Raising a lower bound with T1 and T2 operators, a few at a time: one C–H σ bond and one C–Se σ bond of methaneselenol with its C–H5 bond stretched to 1.40 Å

Methaneselenol (CH₄Se, SMILES C[SeH]), with its C–H5 bond stretched from 1.09 to 1.40 Å. Bond lengths in Å: C–Se 1.96. We keep 4 electrons in 4 delocalized RHF/def2-SVP orbitals, named by their main parts, and freeze the other 40. Filled in the mean field: 1 = σ(C–Se) + σ(C–H5), 2 = σ(C–Se) − σ(C–H5). Empty: 3 = σ*(C–Se), 4 = σ*(C–H5).

Let a_p and b_p remove an up and a down electron from orbital p, and E_pq = a_p†a_q + b_p†b_q. Then H = Σ h_pq E_pq + ½ Σ (pq|rs) (E_pq E_rs − δ_qr E_ps) is defined by these rounded integrals, with h_pq = h_qp and (pq|rs) = (qp|rs) = (rs|pq). Any others are set to zero. That can drop small repulsion integrals, apart from their mean field, which we add to h. With that and the rounding, this H is only a model of the active space. Energies are in millihartree.
h11 = −1978, h22 = −1741, h33 = −1256, h44 = −1295, h12 = 29, h13 = −241, h14 = −47, h23 = −52, h24 = 139, h34 = −52
(11|11) = 530, (11|22) = 427, (11|33) = 463, (11|44) = 421, (22|22) = 471, (22|33) = 374, (22|44) = 488, (33|33) = 448, (33|44) = 379, (44|44) = 549
(12|12) = 93, (13|13) = 105, (14|14) = 35, (23|23) = 40, (24|24) = 127, (34|34) = 40
(11|12) = 28, (11|13) = 89, (11|14) = 28, (11|23) = −2, (11|24) = −55, (11|34) = 3, (22|12) = −56, (22|13) = 62, (22|14) = −6, (22|23) = 39, (22|24) = −19, (22|34) = 32, (33|12) = 39, (33|13) = 73, (33|14) = 29, (33|23) = −8, (33|24) = −64, (33|34) = −15, (44|12) = −78, (44|13) = 86, (44|14) = −14, (44|23) = 58, (44|24) = −23, (44|34) = 45
(12|13) = −16, (12|14) = 9, (12|23) = −26, (12|24) = −32, (12|34) = −49, (13|14) = 13, (13|23) = 29, (13|24) = −60, (13|34) = 11, (14|23) = −24, (14|24) = −43, (14|34) = −5, (23|24) = 6, (23|34) = 10, (24|34) = 35

E₀ is the lowest energy of this finite-basis H for N↑ = 2 up and N↓ = 2 down electrons. Write u_p = a_p†a_p and d_p = b_p†b_p for the occupations. ⟨H⟩ is linear in the moments, the expectation values of normal-ordered products, which make up the reduced density matrices (RDMs). As H is real, we can take the state to be real, so that a product and its adjoint have the same moment. We also average every state over exchanging up and down, so that ⟨d1⟩ = ⟨u1⟩ and so on. Minimizing ⟨H⟩ over all values of the moments that meet a chosen set of necessary conditions is a semidefinite program, and gives a lower bound (the variational 2-RDM method, or bootstrap).

The N-representability conditions that we impose are:
- Sum rules: ⟨(N↑ − 2)X⟩ = ⟨(N↓ − 2)X⟩ = 0, where X is 1, a_p†a_q or b_p†b_q.
- The square O†O has ⟨O†O⟩ ≥ 0 for every real combination O of the operators in a chosen basis, so that their moment matrix ⟨A†B⟩ is positive semidefinite. It has a block for each way of changing N↑ and N↓, up to exchanging them: a†a (with b†b and 1), a†b, aa, ba, a†a†, a†b†, a and a†. Complete blocks give the P (pair), Q (hole pair) and G (particle–hole) conditions.

For a cubic operator O, the three-body terms cancel in the anticommutator {O†, O} = O†O + OO†, which we take as its square. So ⟨{O†, O}⟩ ≥ 0 is one more condition on the same moments (Erdahl). Cubic operators in the basis get blocks of their own, with entries ⟨{A†, B}⟩. The blocks are a†aa (with b†ba) and b†aa, which if complete give the T2 condition, and aaa and baa, which give T1.

This H is small enough to diagonalize, so we do that first. To make a trial state, we take the main kets of the exact lowest state, and optimize and round their amplitudes. This trial state, which we don't normalize, gives an upper bound. In its kets, pq creates the singlet pair a_p†b_q† + a_q†b_p†, and pp creates a_p†b_p†.
ψ = 1000|11 22⟩ − 118|11 44⟩ − 80|22 33⟩ − 40|12 44⟩ − 38|11 33⟩ − 29|12 34⟩ + 27|12 33⟩ − 24|22 44⟩ + 16|13 24⟩ + 16|33 44⟩ − 11|11 34⟩ − 10|22 34⟩ + 4|11 23⟩ − 4|11 24⟩ + 3|13 44⟩
Its energy is U ≈ −4954.123, and its correlation energy, counted from its first ket, is 39. The orbitals hold 1.98, 1.96, 0.03 and 0.04 electrons, each rounded separately. By the gap we mean U minus the lower bound, and by a gain or loss a rise or fall of the lower bound. We also use E₀ to judge our progress and decide when to stop.

We start with every linear and quadratic operator in the basis. The bound is then −4955.168.

At each step we look for single operators or small groups that would rule out the current minimizer, and shortlist them, mainly by cheap estimates that use ψ. We try each candidate by solving again, and keep the one that raises the bound most per operator. Those that we show or work through are picked afterwards: the winner, and a sample that favours large gains and violations. Choices are made before rounding, and ties or very near ties are broken arbitrarily. Gains, losses and computed bounds follow from the rounded gaps, so a very small gain or loss shows as zero. Moments, matrix entries, weights and other diagnostics are each rounded from unrounded values, so they can disagree in the last digits, or show as zero when small. Numbers are computed in floating point unless they are called proved. Proved bounds are rounded outwards, and the windows between them come from the printed numbers, as do percentages. By the minimizer we mean the optimal moments, taken near their analytic centre if they aren't unique.

In tables, O combines the new operators, and perhaps some already in the basis, so that its square has a negative average at the minimizer.

Steps 1 to 5, showing only what we keep:
step | gap | add | O | ⟨{O†, O}⟩ | in ψ | gain
1 | 1.045 | b2†a2a1, b3†a4a1, b3†a3a2, b4†a3a2, b4†a4a2 | b3†a3a2 − 0.7 b2†a2a1 − 0.7 b4†a4a2 − 0.6 b3†a4a1 − 0.2 b4†a3a2 | −0.0034 | 0.00074 | 0.325
2 | 0.720 | b3†a4a2 | b3†a4a2 − 0.4 b3†a4a1 + 0.2 b4†a3a2 | −0.00069 | 0.000089 | 0.134
3 | 0.586 | b2†a4a3 | b4†a4a2 + 0.8 b3†a4a2 − 0.04 b2†a4a3 | −0.00021 | 0.00013 | 0.082
4 | 0.504 | b1†a4a3 | b3†a3a2 − 0.37 b3†a4a1 − 0.02 b1†a4a3 + 0.02 b2†a4a3 | −0.000085 | 0.000053 | 0.079
5 | 0.425 | b2†a3a1 | b3†a3a2 − 0.6 b3†a4a1 + 0.5 b3†a4a2 − 0.4 b2†a3a1 | −0.00039 | 0.00044 | 0.058

If a square averages to −v at the minimizer, forcing it up to zero should raise the bound by about kv²/2, where k is its stiffness. A new operator often gains more than that, since it allows other squares too. One extra solve gives the stiffness of every square: 1/k = gᵀ(∇²Φ)⁻¹g, where g is the gradient of that average with respect to the independent moments, and Φ = −μ Σ log det is the interior-point solver's barrier, summed over the blocks and scalar inequalities, at the central path's point with μ = gap/200.

Step 6. The gap is 0.367. We try 23 candidates, and show 8.
(a) The minimizer has ⟨u3d3⟩ = 0.0096 (0.0092 in ψ). For A = b3†a3a1, B = b2†a2a1, C = b4†a3a2 and D = b3†a4a1,
⟨{A†, A}⟩ = ⟨u3⟩ + ⟨u1u3⟩ − ⟨u1d3⟩ − ⟨u3d3⟩ = 0.00165
⟨{A†, B}⟩ = −⟨a2†b3†b2a3⟩ = 0.00076, ⟨{B†, B}⟩ = ⟨u2⟩ + ⟨u1u2⟩ − ⟨u1d2⟩ − ⟨u2d2⟩ = 0.00053
⟨{A†, C}⟩ = −⟨a1†b4†b3a2⟩ = −0.00583, ⟨{B†, C}⟩ = ⟨a1†b4†b2a3⟩ = −0.00321, ⟨{C†, C}⟩ = ⟨u4⟩ + ⟨u2u3⟩ − ⟨u2d4⟩ − ⟨u3d4⟩ = 0.0223
⟨{A†, D}⟩ = ⟨u1a3†a4⟩ − ⟨d3a3†a4⟩ = 0.0020, ⟨{B†, D}⟩ = −⟨a2†b3†b2a4⟩ = 0.0010, ⟨{C†, D}⟩ = 0, ⟨{D†, D}⟩ = ⟨u3⟩ + ⟨u1u4⟩ − ⟨u1d3⟩ − ⟨u3d4⟩ = 0.022
So O = A + 0.8B + 0.4C − 0.1D has ⟨{O†, O}⟩ = −0.00029, against 0.00021 in ψ.
Adding b3†a3a1 would give the enlarged matrix the lowest eigenvalue −0.00031, whose eigenvector's square has stiffness 450000, which suggests a gain of 0.022. It gains 0.040.
(b) The minimizer has ⟨d1a1†a2⟩ = 0.0040 (0.0044 in ψ; coefficient 112 in ⟨H⟩, counting every term with this moment). For A = b2†a2a1, B = b1†a2a1 and C = b4†a3a2,
⟨{A†, A}⟩ = ⟨u2⟩ + ⟨u1u2⟩ − ⟨u1d2⟩ − ⟨u2d2⟩ = 0.00053
⟨{A†, B}⟩ = ⟨a1†a2⟩ − ⟨d1a1†a2⟩ − ⟨d2a1†a2⟩ = 0.00025, ⟨{B†, B}⟩ = ⟨u1⟩ + ⟨u1u2⟩ − ⟨u1d1⟩ − ⟨u1d2⟩ = 0.00052
⟨{A†, C}⟩ = ⟨a1†b4†b2a3⟩ = −0.00321, ⟨{B†, C}⟩ = ⟨a1†b3†b1a4⟩ = 0.0010, ⟨{C†, C}⟩ = ⟨u4⟩ + ⟨u2u3⟩ − ⟨u2d4⟩ − ⟨u3d4⟩ = 0.0223
So O = A − 0.6B + 0.2C has ⟨{O†, O}⟩ = −0.00021, against 0.00011 in ψ.
Adding b1†a2a1 would give eigenvalue −0.00027 and stiffness 550000, so we expect 0.020. It gains 0.055.
Gains from other candidates: b1†a3a2, b2†a4a1 and b2†a4a2 → 0.062; b2†a3a2 → 0.020; b4†a3a1 → 0.030; b4†a4a3 → 0.007; b3a2a1 and b1a4a1 → 0.004; b2a3a1, b1a4a1 and b2a3a2 → 0.011.
We keep b1†a2a1, which takes two electrons from σ(C–Se) + σ(C–H5) and σ(C–Se) − σ(C–H5) and puts one into σ(C–Se) + σ(C–H5).

The dual solution is a certificate: it writes ⟨H⟩ as the bound plus nonnegative terms, such as weighted squares. A term's slack is its value in ψ, so the slacks add up to the gap and show where the bound, or ψ, falls short. In a tight certificate, an operator's square can therefore have a large weight only if the operator nearly annihilates ψ. A certificate's split into squares isn't unique, so squares that we quote in different places can come from different splits.

Step 7. The gap is 0.312. We try 23 candidates, and show 8.
Slack in each block or other part of the certificate, leaving out any that rounds to zero: a†a 0.195, a†b 0.022, aa 0.006, ba 0.016, a†a† 0.006, a†b† 0.028, b†aa 0.039.
(a) The minimizer has ⟨u4⟩ = 0.0211 (0.0206 in ψ). For A = b3a4a2 and B = b4a3a2,
⟨{A†, A}⟩ = 1 − ⟨u2⟩ − ⟨u3⟩ − ⟨u4⟩ + ⟨u2u4⟩ + ⟨u2d3⟩ + ⟨u3d4⟩ = 0.00156
⟨{A†, B}⟩ = ⟨a3†b4†b3a4⟩ = 0.00275, ⟨{B†, B}⟩ = 1 − ⟨u2⟩ − ⟨u3⟩ − ⟨u4⟩ + ⟨u2u3⟩ + ⟨u2d4⟩ + ⟨u3d4⟩ = 0.00432
So O = A − 0.6B has ⟨{O†, O}⟩ = −0.00018, against 0.000063 in ψ.
Adding b4a3a2 and b3a4a2 would give eigenvalue −0.00014 and stiffness 530000, so we expect 0.005. They gain 0.007, though neither helps alone.
(b) The minimizer has ⟨u3d3⟩ = 0.0096 (0.0092 in ψ) and ⟨u1u3⟩ = 0.00284 (0.00305 in ψ). For A = b3†a3a1, B = b4†a3a2, C = b3†a4a1 and D = b1†a4a3,
⟨{A†, A}⟩ = ⟨u3⟩ + ⟨u1u3⟩ − ⟨u1d3⟩ − ⟨u3d3⟩ = 0.00156
⟨{A†, B}⟩ = −⟨a1†b4†b3a2⟩ = −0.00588, ⟨{B†, B}⟩ = ⟨u4⟩ + ⟨u2u3⟩ − ⟨u2d4⟩ − ⟨u3d4⟩ = 0.0223
⟨{A†, C}⟩ = ⟨u1a3†a4⟩ − ⟨d3a3†a4⟩ = 0.00200, ⟨{B†, C}⟩ = 0, ⟨{C†, C}⟩ = ⟨u3⟩ + ⟨u1u4⟩ − ⟨u1d3⟩ − ⟨u3d4⟩ = 0.0224
⟨{A†, D}⟩ = ⟨a1†b1†b4a3⟩ = −0.0104, ⟨{B†, D}⟩ = ⟨a1†b2†b4a4⟩ = 0.038, ⟨{C†, D}⟩ = −⟨a1†b1†b3a3⟩ = 0.081, ⟨{D†, D}⟩ = ⟨u1⟩ − ⟨u1d3⟩ − ⟨u1d4⟩ + ⟨u3u4⟩ = 0.97
So O = A + 0.2B − 0.13C + 0.01D has ⟨{O†, O}⟩ = −0.00021, against 0.000089 in ψ.
Adding b3†a3a1 would give eigenvalue −0.00034 and stiffness 220000, so we expect 0.013. It gains 0.024.
Gains from other candidates: b1†a4a1 → 0.007; b1†a4a1 and b2†a4a2 → 0.027; b2†a4a1 → 0.009; b4†a2a1 → 0.011; b4†a3a1 → 0.017; b4a4a1, b3a4a2 and b4a4a2 → 0.005.
We keep b3†a3a1, which takes two electrons from σ(C–Se) + σ(C–H5) and σ*(C–Se) and puts one into σ*(C–Se).

Step 8. The gap is 0.288. We try 22 candidates, and show 10.
The minimizer has ⟨a1†a4⟩ = −0.0035 (−0.0001 in ψ; coefficient −188 in ⟨H⟩). For A = b1a4a3, B = b2a3a1, C = b1a3a1 and D = b3a3a2,
⟨{A†, A}⟩ = 1 − ⟨u1⟩ − ⟨u3⟩ − ⟨u4⟩ + ⟨u1d3⟩ + ⟨u1d4⟩ + ⟨u3u4⟩ = 0.000554
⟨{A†, B}⟩ = −⟨a1†b2†b1a4⟩ = −0.000434, ⟨{B†, B}⟩ = 1 − ⟨u1⟩ − ⟨u2⟩ − ⟨u3⟩ + ⟨u1u3⟩ + ⟨u1d2⟩ + ⟨u2d3⟩ = 0.00365
⟨{A†, C}⟩ = ⟨a1†a4⟩ − ⟨d1a1†a4⟩ − ⟨u3a1†a4⟩ = 0.000025, ⟨{B†, C}⟩ = −⟨a1†a2⟩ + ⟨d1a1†a2⟩ + ⟨d3a1†a2⟩ = −0.00193, ⟨{C†, C}⟩ = 1 − 2⟨u1⟩ − ⟨u3⟩ + ⟨u1u3⟩ + ⟨u1d1⟩ + ⟨u1d3⟩ = 0.00231
⟨{A†, D}⟩ = −⟨a1†b4†b2a3⟩ = 0.003180, ⟨{B†, D}⟩ = ⟨a1†b2†b3a2⟩ = 0.00040, ⟨{C†, D}⟩ = ⟨a1†b1†b3a2⟩ = 0.00053, ⟨{D†, D}⟩ = 1 − ⟨u2⟩ − 2⟨u3⟩ + ⟨u2u3⟩ + ⟨u2d3⟩ + ⟨u3d3⟩ = 0.0224
So O = A + 0.3B + 0.24C − 0.15D has ⟨{O†, O}⟩ = −0.000035, against 0.00021 in ψ.
Adding b1a3a1, b2a3a1, b3a3a2 and b1a4a3 would give eigenvalue −0.000035 and stiffness 420000, so we expect less than 0.001. They gain 0.001.
Other candidates:
add | lowest eigenvector of the enlarged matrix | eigenvalue −v | eigenvector's square in ψ | k | kv²/2 | gain
b1†a3a1 | 0.8 b2†a2a1 − 0.3 b3†a3a2 + 0.3 b3†a4a2 + 0.2 b1†a3a1 + … | −0.00010 | 0.000066 | 1000000 | 0.005 | 0.015
b1†a3a1, b2†a4a2, b3†a4a3, b4†a4a1 | 0.6 b3†a4a3 + 0.4 b3†a3a1 − 0.3 b4†a4a1 + 0.3 b4†a3a2 + … | −0.00050 | 0.000047 | 150000 | 0.019 | 0.081
b1†a3a2 | 0.5 b1†a2a1 + 0.5 b3†a3a2 + 0.4 b2†a3a1 + 0.2 b1†a3a2 + … | −0.00021 | 0.000085 | 320000 | 0.007 | 0.017
b1†a4a2 | 0.6 b4†a4a2 − 0.5 b3†a3a2 + 0.5 b3†a4a2 + 0.2 b1†a4a2 + … | −0.000076 | 0.000067 | 3200000 | 0.009 | 0.017
b2†a4a2 | 0.6 b1†a2a1 + 0.5 b2†a2a1 + 0.4 b4†a4a2 − 0.2 b2†a4a2 + … | −0.00014 | 0.00010 | 580000 | 0.006 | 0.015
b3†a4a3 | 0.6 b3†a4a3 + 0.5 b3†a3a1 + 0.3 b3†a4a2 − 0.3 b2†a3a1 + … | −0.00033 | 0.000044 | 160000 | 0.009 | 0.013
b4†a2a1 | 0.7 b2†a2a1 + 0.6 b4†a4a2 + 0.2 b1†a2a1 − 0.008 b4†a2a1 + … | −0.000059 | 0.000030 | 3300000 | 0.006 | 0.014
b3a2a1, b4a4a1, b1a4a2, b3a4a2 | 0.7 b3a2a1 − 0.7 b3a4a2 + 0.2 b1a4a2 + 0.2 b4a4a1 | −0.00013 | 0.00027 | 150000 | 0.001 | 0.001
b3a4a1, b4a4a2, b2a4a3 | 0.9 b2a4a3 + 0.4 b4a4a2 − 0.3 b3a4a1 | −0.000011 | 0.000034 | 2600000 | <0.001 | 0.000
We keep b1†a3a1, b2†a4a2, b3†a4a3 and b4†a4a1.

Step 9. The gap is 0.207. We try 17 candidates.
Slack by part: a†a 0.130, a†b 0.021, ba 0.010, a†b† 0.014, b†aa 0.032.
As a check, we then solve for each operator not yet in block b†aa, with these gains: b1†a4a1 → 0.001; b1†a3a2 → 0.020; b1†a4a2 → 0.017; b2†a4a1 → 0.023; b2†a3a2 → 0.009; b3†a2a1 → 0.016; b4†a2a1 → 0.009; b4†a3a1 → 0.030; b4†a4a3 → 0.009.
The best of these is also the best of our candidates. We keep b4†a3a1, which takes two electrons from σ(C–Se) + σ(C–H5) and σ*(C–Se) and puts one into σ*(C–H5). Since b4†a3a1 takes an electron from the nearly empty σ*(C–Se), and its adjoint puts an electron into the nearly full σ(C–Se) + σ(C–H5), both nearly annihilate ψ, and its square averages to only 0.0042 there. The new certificate has b4†a3a1 in the square of b4†a3a1 + 0.51 b1†a2a1 + 0.44 b3†a3a2 + 0.38 b4†a3a2 + …, with weight 327, and its cross terms with b4†a3a1 supply −250 of the coefficient −312 of ⟨d4a1†a2⟩ in ⟨H⟩.

Step 10. The gap is 0.177. We try 13 candidates, and show 5.
add | eigenvector | −v | in ψ | k | kv²/2 | gain
b1†a3a2 | 0.5 b1†a3a1 + 0.4 b2†a4a2 − 0.3 b4†a3a1 + 0.3 b1†a3a2 + … | −0.00014 | 0.000013 | 1100000 | 0.011 | 0.025
b2†a4a1 | 0.5 b1†a3a1 − 0.5 b2†a4a2 + 0.4 b2†a2a1 + 0.3 b2†a4a1 + … | −0.00020 | 0.000020 | 380000 | 0.008 | 0.019
b2†a3a2 | 0.5 b1†a3a1 + 0.5 b2†a3a2 − 0.3 b3†a4a1 − 0.3 b4†a4a1 + … | −0.00015 | 0.000010 | 590000 | 0.007 | 0.012
b4†a2a1 | 0.4 b3†a4a2 + 0.4 b3†a4a3 − 0.4 b2†a3a1 + 0.013 b4†a2a1 + … | −0.000055 | 0.000016 | 3700000 | 0.006 | 0.007
b4†a4a3 | 0.7 b4†a4a3 − 0.3 b4†a4a1 − 0.3 b3†a4a1 − 0.3 b4†a4a2 + … | −0.00025 | 0.000013 | 350000 | 0.011 | 0.017
We keep b1†a3a2, which takes two electrons from σ(C–Se) − σ(C–H5) and σ*(C–Se) and puts one into σ(C–Se) + σ(C–H5). Since b1†a3a2 puts an electron into the nearly full σ(C–Se) + σ(C–H5), and its adjoint puts an electron into the nearly full σ(C–Se) − σ(C–H5), both nearly annihilate ψ, and its square averages to only 0.020 there. The new certificate has b1†a3a2 in the square of b3†a4a2 − 0.58 b1†a3a1 − 0.52 b2†a4a2 − 0.35 b1†a3a2 + …, with weight 268, and its cross terms with b1†a3a2 supply −98 of the coefficient −196 of ⟨a1†b4†b3a2⟩ in ⟨H⟩.

Step 11. The gap is 0.152. We try 9 candidates, and show 6.
Terms with most slack, taking at most one from each block: the square of a1†a3 + b1†b3 − 0.92 a2†a4 − 0.92 b2†b4 + … with weight 124 has 0.069; the square of b4a4 + 0.39 b4a3 + 0.39 b3a4 + 0.13 b2a2 + … with weight 373 has 0.018.
add | eigenvector | −v | in ψ | k | kv²/2 | gain
b1†a4a1 | 0.5 b3†a4a2 + 0.4 b1†a4a1 − 0.4 b4†a4a2 + 0.3 b2†a2a1 + … | −0.000038 | 0.000011 | 4100000 | 0.003 | 0.005
b1†a4a1, b2†a4a1, b4†a2a1 | 0.5 b2†a2a1 + 0.4 b1†a4a1 + 0.4 b2†a3a1 + 0.3 b2†a4a1 + … | −0.00013 | 0.000008 | 740000 | 0.006 | 0.023
b1†a4a2 | 0.5 b3†a3a1 − 0.5 b3†a3a2 + 0.3 b2†a4a2 + 0.3 b1†a4a2 + … | −0.000041 | 0.0000073 | 8100000 | 0.007 | 0.012
b3†a2a1 | 0.5 b3†a3a1 + 0.3 b3†a4a3 − 0.3 b3†a4a1 − 0.016 b3†a2a1 + … | −0.000061 | 0.000010 | 4400000 | 0.008 | 0.015
b4†a2a1 | 0.6 b2†a2a1 + 0.4 b2†a3a1 + 0.3 b4†a3a1 − 0.014 b4†a2a1 + … | −0.000070 | 0.000013 | 2400000 | 0.006 | 0.010
b4†a4a3 | 0.7 b4†a4a3 − 0.3 b4†a4a1 + 0.3 b3†a3a2 − 0.3 b4†a4a2 + … | −0.000086 | 0.000012 | 1000000 | 0.004 | 0.008
We keep b3†a2a1, which takes two electrons from σ(C–Se) + σ(C–H5) and σ(C–Se) − σ(C–H5) and puts one into σ*(C–Se).

Step 12. The gap is 0.137. We try 8 candidates, and show 6.
Slack by part: a†a 0.066, a†b 0.015, ba 0.018, a†b† 0.019, b†aa 0.019.
add | eigenvector | −v | in ψ | k | kv²/2 | gain
b1†a4a1 | 0.4 b1†a4a1 − 0.4 b4†a4a2 + 0.4 b3†a4a2 − 0.3 b3†a3a2 + … | −0.000015 | 0.0000040 | 9700000 | 0.001 | 0.003
b1†a4a1, b2†a4a1, b4†a2a1 | 0.5 b2†a2a1 + 0.4 b2†a4a1 − 0.4 b4†a4a1 + 0.3 b1†a4a1 + … | −0.00012 | 0.000003 | 450000 | 0.003 | 0.019
b1†a4a2, b2†a4a1, b4†a2a1 | 0.5 b2†a2a1 + 0.4 b2†a4a1 − 0.4 b4†a4a1 + 0.3 b1†a4a2 + … | −0.00011 | 0.000003 | 510000 | 0.003 | 0.020
b2†a4a1 | 0.5 b1†a3a1 + 0.4 b2†a2a1 − 0.4 b2†a4a2 + 0.3 b2†a4a1 + … | −0.000058 | 0.000011 | 540000 | 0.001 | 0.007
b4†a2a1 | 0.7 b2†a3a1 + 0.5 b2†a2a1 + 0.3 b1†a2a1 − 0.015 b4†a2a1 + … | −0.000048 | 0.0000071 | 3600000 | 0.004 | 0.006
b4†a4a3 | 0.7 b4†a4a3 − 0.4 b4†a4a1 + 0.3 b4†a3a2 − 0.2 b4†a4a2 + … | −0.00010 | 0.000012 | 970000 | 0.005 | 0.013
We keep b4†a4a3, which takes two electrons from σ*(C–Se) and σ*(C–H5) and puts one into σ*(C–H5).

Step 13. The gap is 0.124. We try 8 candidates, and show 5.
add | eigenvector | −v | in ψ | k | kv²/2 | gain
b1†a4a2 | 0.5 b2†a3a1 + 0.5 b3†a3a2 − 0.5 b1†a4a2 + 0.3 b4†a3a1 + … | −0.000032 | 0.0000043 | 4900000 | 0.003 | 0.008
b1†a4a2, b2†a4a1, b4†a2a1 | 0.6 b1†a4a2 + 0.4 b2†a4a1 + 0.4 b1†a2a1 + 0.3 b4†a4a2 + … | −0.000060 | 0.0000056 | 1700000 | 0.003 | 0.014
b2†a4a1 | 0.4 b4†a4a2 + 0.4 b1†a3a1 − 0.4 b2†a4a2 + 0.3 b2†a4a1 + … | −0.000028 | 0.0000061 | 7600000 | 0.003 | 0.006
b2†a3a2 | 0.5 b3†a3a2 + 0.4 b4†a3a1 + 0.4 b2†a3a2 + 0.3 b1†a3a1 + … | −0.000016 | 0.0000018 | 6100000 | 0.001 | 0.003
b4†a2a1 | 0.7 b2†a3a1 + 0.5 b4†a3a1 + 0.3 b4†a3a2 − 0.014 b4†a2a1 + … | −0.000028 | 0.0000059 | 10000000 | 0.004 | 0.007
We keep b1†a4a2, which takes two electrons from σ(C–Se) − σ(C–H5) and σ*(C–H5) and puts one into σ(C–Se) + σ(C–H5).

Step 14. The gap is 0.116. We try 6 candidates.
add | eigenvector | −v | in ψ | k | kv²/2 | gain
b1†a4a1 | 0.5 b1†a4a1 − 0.4 b1†a3a1 + 0.3 b2†a2a1 − 0.3 b1†a3a2 + … | −0.0000064 | 0.0000020 | 41000000 | 0.001 | 0.001
b1†a4a1, b2†a4a1, b4†a2a1 | 0.4 b2†a4a1 + 0.4 b1†a4a2 + 0.3 b1†a4a1 + 0.3 b2†a2a1 + … | −0.000030 | 0.0000041 | 5200000 | 0.002 | 0.006
b2†a4a1 | 0.5 b1†a3a1 − 0.4 b4†a3a1 − 0.4 b2†a3a1 + 0.3 b2†a4a1 + … | −0.000015 | 0.0000046 | 19000000 | 0.002 | 0.003
b2†a4a1, b4†a2a1 | 0.6 b1†a4a2 + 0.4 b2†a4a1 − 0.4 b2†a4a2 + 0.3 b4†a4a2 + … | −0.000025 | 0.0000041 | 6700000 | 0.002 | 0.006
b2†a3a2 | 0.4 b1†a2a1 − 0.3 b2†a2a1 + 0.3 b2†a4a2 − 0.3 b2†a3a2 + … | −0.0000020 | 0.0000037 | 20000000 | <0.001 | 0.000
b4†a2a1 | 0.5 b4†a3a1 − 0.5 b1†a3a1 + 0.4 b1†a4a2 − 0.014 b4†a2a1 + … | −0.000012 | 0.0000030 | 22000000 | 0.002 | 0.003
We keep b2†a4a1, which takes two electrons from σ(C–Se) + σ(C–H5) and σ*(C–H5) and puts one into σ(C–Se) − σ(C–H5). The new certificate has b2†a4a1 in the square of b1†a3a1 − 0.95 b4†a3a1 + 0.62 b3†a4a2 + 0.4 b2†a4a1 + …, with weight 144, and its cross terms with b2†a4a1 supply −115 of the coefficient −196 of ⟨a1†b4†b3a2⟩ in ⟨H⟩.

Step 15. The gap is 0.113. We try 3 candidates.
Terms with most slack: the square of a1†a3 + b1†b3 − 0.69 a2†a4 − 0.69 b2†b4 + … with weight 148 has 0.055; the square of a1†b1† − 0.84 a1†b2† − 0.84 a2†b1† + 0.43 a2†b2† + … with weight 77 has 0.016; the square of b4a4 − 0.36 b3a3 + 0.36 b4a3 + 0.36 b3a4 + … with weight 489 has 0.013.
add | eigenvector | −v | in ψ | k | kv²/2 | gain
b1†a4a1 | 0.5 b1†a4a1 − 0.4 b3†a3a1 + 0.4 b2†a2a1 − 0.3 b1†a3a2 + … | −0.0000089 | 0.0000012 | 25000000 | 0.001 | 0.002
b2†a3a2 | 0.5 b4†a3a1 + 0.5 b2†a3a2 − 0.3 b2†a4a1 − 0.3 b1†a3a1 + … | −0.0000067 | 0.0000025 | 39000000 | 0.001 | 0.002
b4†a2a1 | 0.6 b1†a4a2 + 0.4 b2†a4a1 − 0.3 b4†a4a1 − 0.023 b4†a2a1 + … | −0.000015 | 0.0000024 | 15000000 | 0.002 | 0.003
We keep b4†a2a1, which takes two electrons from σ(C–Se) + σ(C–H5) and σ(C–Se) − σ(C–H5) and puts one into σ*(C–H5).

With 22 operators added, the bound is −4954.233 and the gap is 0.110. We stop here, after trying one more step and undoing it, because its best candidate, b1†a4a1, would gain only 0.000. Adding many operators at once and pruning them gives no better small group.

To judge what completing one block would gain, we can add up kv²/2 over the negative eigenvectors that it would have at the last minimizer:
block | lowest eigenvalue | Σ kv²/2 | gain
a†aa | −0.00045 | 0.068 | 0.084
b†aa | −0.0000021 | <0.001 | 0.000
aaa | 0 | 0 | 0.000
baa | −0.0000021 | <0.001 | 0.000
Completing every cubic block would leave a gap of 0.026.

To see which of the first 14 choices still matter, we take each out of the final basis in turn:
operators | gain when added | loss if removed now
b2†a2a1, b3†a4a1, b3†a3a2, b4†a3a2, b4†a4a2 | 0.325 | 0.298
b3†a4a2 | 0.134 | 0.003
b2†a4a3 | 0.082 | 0.004
b1†a4a3 | 0.079 | 0.018
b2†a3a1 | 0.058 | 0.002
b1†a2a1 | 0.055 | 0.002
b3†a3a1 | 0.024 | 0.001
b1†a3a1, b2†a4a2, b3†a4a3, b4†a4a1 | 0.081 | 0.043
b4†a3a1 | 0.030 | 0.004
b1†a3a2 | 0.025 | 0.002
b3†a2a1 | 0.015 | 0.004
b4†a4a3 | 0.013 | 0.007
b1†a4a2 | 0.008 | 0.005
b2†a4a1 | 0.003 | 0.003

Call an orbital full if it holds over 1.5 electrons in ψ, empty if under 0.5, and otherwise half-full. This is what the bound loses when a whole class of operators is taken out of the basis, leaving aside the constant and any linear operators:
takes electrons from | puts them into | operators | loss
full, full | full | 2 | 0.015
empty, full | full | 6 | 0.105
empty, empty | full | 2 | 0.066
full, full | empty | 2 | 0.006
empty, full | empty | 8 | 0.420
empty, empty | empty | 2 | 0.007

The sum-of-squares certificate for the conditions that we chose, rounded to rational numbers and verified in exact arithmetic, proves E₀ ≥ −4954.234. These are some of its main squares:
weight | operator | slack
639 | b4a4 + 0.18 b4a3 + 0.18 b3a4 + 0.13 b2a2 + … | 0.010
388 | b4†a4a1 + 0.82 b3†a3a2 − 0.49 b4†a3a2 + 0.33 b1†a2a1 + … | 0.003
339 | b1†a2a1 − 0.5 b4†a4a2 − 0.39 b3†a3a2 + 0.35 b3†a4a2 + … | 0.001
279 | b4†a4a3 + 0.79 b1†a4a2 + 0.76 b1†a3a1 − 0.5 b2†a3a1 + … | 0.008
174 | b3†a3a1 + 0.65 b2†a4a2 − 0.58 b4†a3a1 − 0.32 b2†a4a1 + … | 0.0004
143 | b2†a2a1 + 0.91 b3†a4a2 + 0.63 b4†a4a2 − 0.6 b4†a3a1 + … | 0.002
To see why b4a4 and b2a2 go together, note that b4a4|11 44⟩ = b2a2|11 22⟩. These kets have amplitudes −118 and 1000 in ψ, so they cancel in b4a4 + 0.12 b2a2. Its square averages to 0.0037 in ψ, against 0.017 for b4a4 alone.

With the trial state, we have proved −4954.234 ≤ E₀ ≤ −4954.123, a window of 0.111, or 0.28% of ψ's correlation energy. Our earlier diagonalization gave E₀ ≈ −4954.146, so the lower bound is off by 0.088 and the upper by 0.023.